The best order of 6 unequal ions on a ring

6 classical particles move on a circle of radius 1: 2 of kind A (charge q = 2), 1 of kind B (charge q = 3), 2 of kind C (charge q = 4) and 1 of kind D (charge q = 6). A pair at chord distance r adds qq′/r. Find the order in the ground state, and enclose its energy E₀.

Bounds, including the cost of other orders, are rounded outwards (lower ones down, upper ones up), and the closest rival's energy down and its slack up. Percentages come from the printed bounds.

Clusters first. Each pair is best off diametrically opposite, which gives AA 1 × 2, AB 2 × 3, AC 4 × 4, AD 2 × 6, BC 2 × 6, BD 1 × 9, CC 1 × 8, CD 2 × 12. So E₀ ≥ 89. The sum of a triple's three such pair energies has the minimum (certified as below) AAB 9.206 (×1), AAC 11.437 (×2), AAD 15.816 (×1), ABC 14.893 (×4), ABD 20.409 (×2), ACC 18.276 (×2), ACD 24.912 (×4), BCC 23.051 (×1), BCD 30.938 (×2), CCD 36.823 (×1). Each pair lies in 4 triples, and dividing the total by 4 gives E₀ ≥ 101.55. The 15 clusters of 4, divided by 6, give 111.47. The 6 clusters of 5, divided by 4, give 119.78.

In a fixed cyclic order a pair's angle θ stays between 0 and 2π, and with r = 2 sin(θ/2) its energy has a second derivative of at least (1/8)qq′. Under shifts δ with Σqδ = 0, the pairs' Taylor terms ½ × (1/8)qq′(δ − δ′)² add up to (21/16)Σqδ², as Σq = 21. So trial angles with net torques G (per radian) bound their whole order by E ≥ E_trial − Σ (4/21)G²/q. Take ACBCAD at 0, 55, 116, 177, 232, 296 degrees. For each later particle, a row gives the distance, the pair energy and the torque on that particle, each calculated from the angles.
A₁ | 0.923, 8.6627, 8.32 | 1.696, 3.5375, 1.105 | 1.999, 4.0014, 0.052 | 1.798, 2.2252, −0.543 | 1.06, 11.3225, −9.06
C₂ | 1.015, 11.8218, 10.035 | 1.749, 9.1468, 2.535 | 1.999, 4.0014, 0.052 | 1.723, 13.9271, −4.102
B₃ | 1.015, 11.8218, 10.035 | 1.696, 3.5375, 1.105 | 2, 9, 0
C₄ | 0.923, 8.6627, 8.32 | 1.723, 13.9271, 4.102
A₅ | 1.06, 11.3225, 9.06
particle | G | slack
A₁ | 0.126 | 0.0015
C₂ | −0.2 | 0.0019
B₃ | 0 | 0
C₄ | 0.2 | 0.0019
A₅ | −0.126 | 0.0015
D₆ | 0 | 0
The rows' pair energies sum to 29.7493 + 38.8971 + 24.3593 + 22.5898 + 11.3225. The minimum for ACBCAD is therefore in [126.9112, 126.9180].

trial for ACBCAD | lower | upper | gap/E₀
equal spacing | 124.8 | 127.2 | 1.9%
equilibrium rounded to 5° | 126.860 | 126.939 | 0.062%
equilibrium rounded to 1° | 126.9112 | 126.9180 | 0.0054%
equilibrium rounded to 0.1° | 126.917114 | 126.917137 | 1.8×10⁻⁵%
Measured from the final upper bound, the cluster bounds leave 30%, 20%, 12% and 5.6%.

The closest rival, ABCCAD, taken at 0, 49, 110, 177, 232, 296, has the torques −0.097, −0.114, −0.158, 0.207, −0.054, 0.215, so it can't go below its energy less its slack, 126.9542 − 0.0067 = 126.9475. Certifying all 16 orders (up to rotation and reflection) at their equilibria, in interval arithmetic, took 0.02 s.
rank | order | spacings, each to the nearest degree | E, at least
1 | ACBCAD | 55, 61, 61, 55, 64, 64 | 126.917133
2 | ABCCAD | 49, 61, 67, 55, 64, 64 | 126.9528
3 | ACACBD | 55, 54, 54, 62, 72, 64 | 126.9710
4 | ABDACC | 49, 71, 64, 55, 67, 54 | 127.0006
5 | ABCACD | 49, 61, 54, 54, 78, 64 | 127.049
6 | AACCBD | 42, 53, 67, 62, 72, 63 | 127.051
7 | ABCADC | 48, 61, 55, 64, 78, 54 | 127.065
8 | ABCDAC | 48, 61, 79, 64, 54, 53 | 127.075
9 | AACBCD | 42, 53, 61, 62, 79, 63 | 127.104
10 | ABDCAC | 49, 71, 78, 54, 54, 53 | 127.105
11 | ABACCD | 48, 48, 54, 68, 79, 64 | 127.131
12 | AABCCD | 42, 48, 61, 68, 79, 63 | 127.179
13 | AACBDC | 42, 53, 62, 72, 78, 54 | 127.180
14 | ABACDC | 48, 48, 54, 78, 78, 54 | 127.235
15 | AABDCC | 41, 48, 71, 79, 68, 53 | 127.244
16 | AABCDC | 41, 47, 61, 79, 78, 53 | 127.303
The first equilibrium's energy is at most 126.917134. So 126.917133 ≤ E₀ ≤ 126.917134, and the ground state is ACBCAD. Any inequivalent order costs at least 0.035 more, about 0.028% of E₀.